Lower bounds from smaller clusters, for charges (−1, −1, −1, +2, +2) of masses (5, 5, 5, 3, 1)

Five point charges move in continuous three-dimensional space, with H = Σ pᵢ²/2mᵢ + Σᵢ<ⱼ qᵢqⱼ/rᵢⱼ and ħ = 1. Particles 1 to 5 have charges −1, −1, −1, +2, +2 and masses 5, 5, 5, 3, 1. E is the bottom of the spectrum, at zero total momentum. No exclusion principle is imposed, as if identical particles were bosons or all had different internal states. Labels such as 14 name groups of particles. Bound E by splitting H.

Bounds are rounded outwards (lower ones down, upper ones up). Gaps, and percentages of them, come from the printed numbers.

If H is split into pieces, E is at least the sum of their ground energies. An attraction −g/r with kinetic energy νk²/2, where the momentum k is conjugate to the separation, has the ground energy −g²/(2ν). An isolated pair has ν = 1/mᵢ + 1/mⱼ:
attracting pairs | g | ν | energy alone
14, 24, 34 | 2 | 8/15 | −3.75
15, 25, 35 | 2 | 1.2 | −5/3

Drop the repulsions (12, 13, 23, 45) and divide each particle's kinetic energy equally among its attractions. Rounded down, the pairs get ν₁₄ = ν₂₄ = ν₃₄ = 0.2111; ν₁₅ = ν₂₅ = ν₃₅ = 13/30, so E ≥ −½[3 × 4/0.2111 + 3 × 4/(13/30)] ≥ −42.269. Better, particle 1 gives all to 14; 2 gives all to 24; 3 gives all to 34; 4 gives 1/3 to 14, 1/3 to 24 and 1/3 to 34; 5 gives 1/3 to 15, 1/3 to 25 and 1/3 to 35. Then ν₁₄ = ν₂₄ = ν₃₄ = 0.3111; ν₁₅ = ν₂₅ = ν₃₅ = 1/3, and E ≥ −½[3 × 4/0.3111 + 3 × 4/(1/3)] ≥ −37.287.

At zero total momentum p₁ can be eliminated, and any combination Σcₙpₙ with cⱼ − cᵢ = 1 (and c₁ = 0) is conjugate to the separation of i and j. A semidefinite program picks
k₁₄ = 0.621p₂ + 0.621p₃ + p₄ + 0.464p₅, ν₁₄ = 0.387
k₁₅ = 0.302p₂ + 0.302p₃ + 0.226p₄ + p₅, ν₁₅ = 0.555
k₂₄ = −0.621p₂ + 0.379p₄ − 0.157p₅, ν₂₄ = 0.387
k₂₅ = −0.302p₂ − 0.076p₄ + 0.698p₅, ν₂₅ = 0.555
k₃₄ = −0.621p₃ + 0.379p₄ − 0.157p₅, ν₃₄ = 0.387
k₃₅ = −0.302p₃ − 0.076p₄ + 0.698p₅, ν₃₅ = 0.555
To three decimals, Σνk² is 0.4p₂² + 0.4p₃² + 0.533p₄² + 1.198p₅² + 0.4p₂·p₃ + 0.4p₂·p₄ + 0.4p₂·p₅ + 0.4p₃·p₄ + 0.4p₃·p₅ + 0.4p₄·p₅, and twice the kinetic energy is 0.4p₂² + 0.4p₃² + 0.533p₄² + 1.2p₅² + 0.4p₂·p₃ + 0.4p₂·p₄ + 0.4p₂·p₅ + 0.4p₃·p₄ + 0.4p₃·p₅ + 0.4p₄·p₅. Unrounded, the latter minus the former is positive semidefinite. So E ≥ −½[3 × 4/0.387 + 3 × 4/0.555] ≥ −26.315.

A triple can also keep part of a repulsion. Each takes a positive part of the kinetic form, which fixes its three ν (rounded here, with their shares of the isolated values; the rest of each is spent in triples that lack that pair). Its energy is at least inf (hφ)/φ for its Hamiltonian h and any φ > 0 (Barta). Here log φ is a polynomial of 255 terms in compactified distances, and Bernstein expansions verify the infimum. With optimized shares:
145 (and likewise 245, 345): potential −0.9/r₁₄ − 1.3/r₁₅ + (4/3)/r₄₅, with ν₁₄ = 0.2169 (41%), ν₁₅ = 0.4525 (38%), ν₄₅ = 0.0803 (6.0%). Its pair 15 alone would have −1.867, and the triple is above −1.8849.
124 (and likewise 134, 234): potential −0.55/r₁₄ − 0.55/r₂₄ + 0.65/r₁₂, with ν₁₄ = 0.1326 (25%), ν₂₄ = 0.1326 (25%), ν₁₂ = 0.0070 (1.8%). Its pair 14 alone would have −1.141, and the triple is above −1.1482.
125 (and likewise 135, 235): potential −0.35/r₁₅ − 0.35/r₂₅ + 0.35/r₁₂, with ν₁₅ = 0.1831 (15%), ν₂₅ = 0.1831 (15%), ν₁₂ = 0.0001 (0.025%). Its pair 15 alone would have −0.3345, and the triple is above −0.4011.
So E ≥ −3 × 1.8849 − 3 × 1.1482 − 3 × 0.4011 ≥ −10.303.

From above, 300 correlated Gaussians give E ≤ −7.719, in ball arithmetic. Relative to that energy:
pieces | E ≥ | gap | seconds
pairs, equal shares | −42.269 | 448% | –
pairs, tuned shares | −37.287 | 383% | –
pairs, mixed momenta | −26.315 | 241% | 0.03
triples | −10.303 | 33% | 84
Thus −10.303 ≤ E ≤ −7.719, from the row for triples. Triples close 86% of the gap that pairs leave.

The rest is uncertified. The triples' own trial energies add up to −10.217, so up to about 3.3% of their gap comes from bounding them, and the rest from the splitting. With the repulsions dropped, the best triples would give about −25.5. In the Gaussian state the repulsion is 5.10 (12, 13, 23) and 4.52 (45), or 52% of the pairs' gap of 18.596. Each triple's mean in that state exceeds its bound. The last column is the loss, relative to |E|, of the best splitting without that triple and its copies.
triple | mean | excess, over all copies | loss without it
145 (×3) | −1.5414 | 1.0305 | 73%
124 (×3) | −0.9236 | 0.6738 | 56%
125 (×3) | −0.1082 | 0.8787 | 18%

The relaxations' optimal ⟨1/r⟩, beside the Gaussian state's:
pairs | coupling | pairs' optimum | triples' optimum | Gaussians
12, 13, 23 | +1 | dropped | 0.95 | 1.70
14, 24, 34 | −2 | 5.17 | 2.6 | 2.76
15, 25, 35 | −2 | 3.60 | 1.6 | 1.41
45 | +4 | dropped | 0.54 | 1.13